Local energies of the XXZ chain in a transverse field

Each site n ∈ ℤ has a spin ½, with Pauli matrices Xₙ, Yₙ, Zₙ, and

H = Σₙ [YₙYₙ₊₁ + ZₙZₙ₊₁ + 2 XₙXₙ₊₁ − Zₙ].

Bound the ground-state energy per site, e, by Barta's inequality with Jastrow functions.

Bounds are rounded outwards (lower ones down, upper ones and ⟨H⟩ up), but a fraction's decimal after ≈ is rounded to the nearest. Gaps come from the printed bounds.

Turning sites 1, 3, … by π about z leaves no positive off-diagonal element. The ground state is then nonnegative, so for any ψ > 0, e is an average of the local energy Hψ/ψ per site over configurations, and at least its minimum.

For ψ = 1 the local energy is −1 on the repeated pattern ↑, 1 on ↓, −4 on ↑↓, −3 on ↑↑↓ and −2.5 on ↑↑↑↓, and a search of all patterns finds nothing lower than −4.

For ψ = Πₙ u^((1/2) Zₙ) v^((1/2) ZₙZₙ₊₁), lowering Zₙ and lowering Zₙ₊₁ multiplies ψ by u⁻² v^(−Zₙ₋₁ − Zₙ₊₂); lowering Zₙ and raising Zₙ₊₁, by v^(−Zₙ₋₁ + Zₙ₊₂) (with the values before the move).

pattern | local energy | at u = 6/5, v = 7/9
↑ | −u⁻²v⁻² | −1.1480
↓ | 2 − u²v⁻² | −0.3804
↑↓ | −1 − 3v² | −2.8148
↑↑↓ | −8/3 − (1/3)u⁻²v² | −2.8067
↑↑↓↓ | −0.25(u⁻²v² + u²v²) − 1.5v⁻² | −2.8024

Each piece of the local energy depends on at most four consecutive spins, so a configuration is a path through overlapping words, and the lowest is a cycle. The table shows a few, including the lowest from a search of them all, the pattern ↑↓, so e ≥ −76/27 ≈ −2.8148.

For ψ = Πₙ u^((1/2) Zₙ) v^((1/2) ZₙZₙ₊₁) w^((1/2) ZₙZₙ₊₂), lowering Zₙ and lowering Zₙ₊₁ multiplies ψ by u⁻² v^(−Zₙ₋₁ − Zₙ₊₂) w^(−Zₙ₋₂ − Zₙ₋₁ − Zₙ₊₂ − Zₙ₊₃); lowering Zₙ and raising Zₙ₊₁, by v^(−Zₙ₋₁ + Zₙ₊₂) w^(−Zₙ₋₂ + Zₙ₋₁ − Zₙ₊₂ + Zₙ₊₃).

pattern | local energy | at u = 25/21, v = 13/20, w = 12/13
↑ | −u⁻²v⁻²w⁻⁴ | −2.3003
↓ | 2 − u²v⁻²w⁻⁴ | −2.6202
↑↓ | −1 − 3v²w⁻⁴ | −2.7458
↑↑↓ | −2/3 − (1/3)u⁻²v² − 2w² | −2.4702
↑↑↓↓ | −0.25(u⁻²v²w⁴ + u²v²w⁴) − 1.5v⁻²w⁴ | −2.7404
↑↑↑↓↓ | −0.4u⁻²w² − 1.2v⁻²w² − 0.2u²v²w⁴ | −2.74752

With words of six spins, the search finds no cycle below the pattern ↑↑↑↓↓, so e ≥ −2.7476.

A matrix-product state of bond dimension 32 gives e ≤ −2.522. Each row below optimizes one factor for every product of z components of its type. The factors printed above were simplified, so a row of the same type can do better. A gap is the distance to −2.522 as a fraction of |e| ≈ 2.522.

products | factors | e ≥ | gap | some lowest patterns | ⟨H⟩ in ψ | time
one site | 1 | −4 | 59% | ↑↓ | −1.99999 | 0.01 s
pairs, distance ≤ 1 | 2 | −2.809 | 11% | ↑↓, ↑↑↓, ↑↑↓↓ | −2.416 | 0.01 s
pairs, distance ≤ 2 | 3 | −2.745 | 8.8% | ↑↓, ↑↑↓↓, ↑↑↑↓↓ | −2.485 | 0.02 s
pairs, distance ≤ 3 | 4 | −2.690 | 6.7% | ↑, ↓, ↑↓ | −2.481 | 0.04 s
pairs, distance ≤ 4 | 5 | −2.685 | 6.5% | ↑, ↓, ↑↓ | −2.482 | 0.02 s
pairs, distance ≤ 5 | 6 | −2.664 | 5.6% | ↑↓, ↑↑↓, ↑↑↓↑↓↑↓ | −2.481 | 0.05 s
pairs, distance ≤ 6 | 7 | −2.664 | 5.6% | ↑↓, ↑↑↓, ↑↑↓↑↓ | not computed | 0.2 s
degree ≤ 4, distance ≤ 4 | 15 | −2.599 | 3.1% | ↑, ↑↓↓↓↓, ↑↓↓↓↓↓ | −2.512 | 0.1 s
degree ≤ 4, distance ≤ 5 | 26 | −2.589 | 2.7% | ↑↑↓↓↓↓, ↑↑↑↑↓↓↓, ↑↑↑↓↑↓↓ | −2.5147 | 0.3 s

So local energies and that state give −2.589 ≤ e ≤ −2.522. The lower bound comes from the optimized factors of the row “degree ≤ 4, distance ≤ 5”, by a separate certificate that is not printed. For comparison, locally translation-invariant density matrices on seven spins give e ≥ −2.585 (0.4 s). Altogether, with those density matrices, −2.585 ≤ e ≤ −2.522.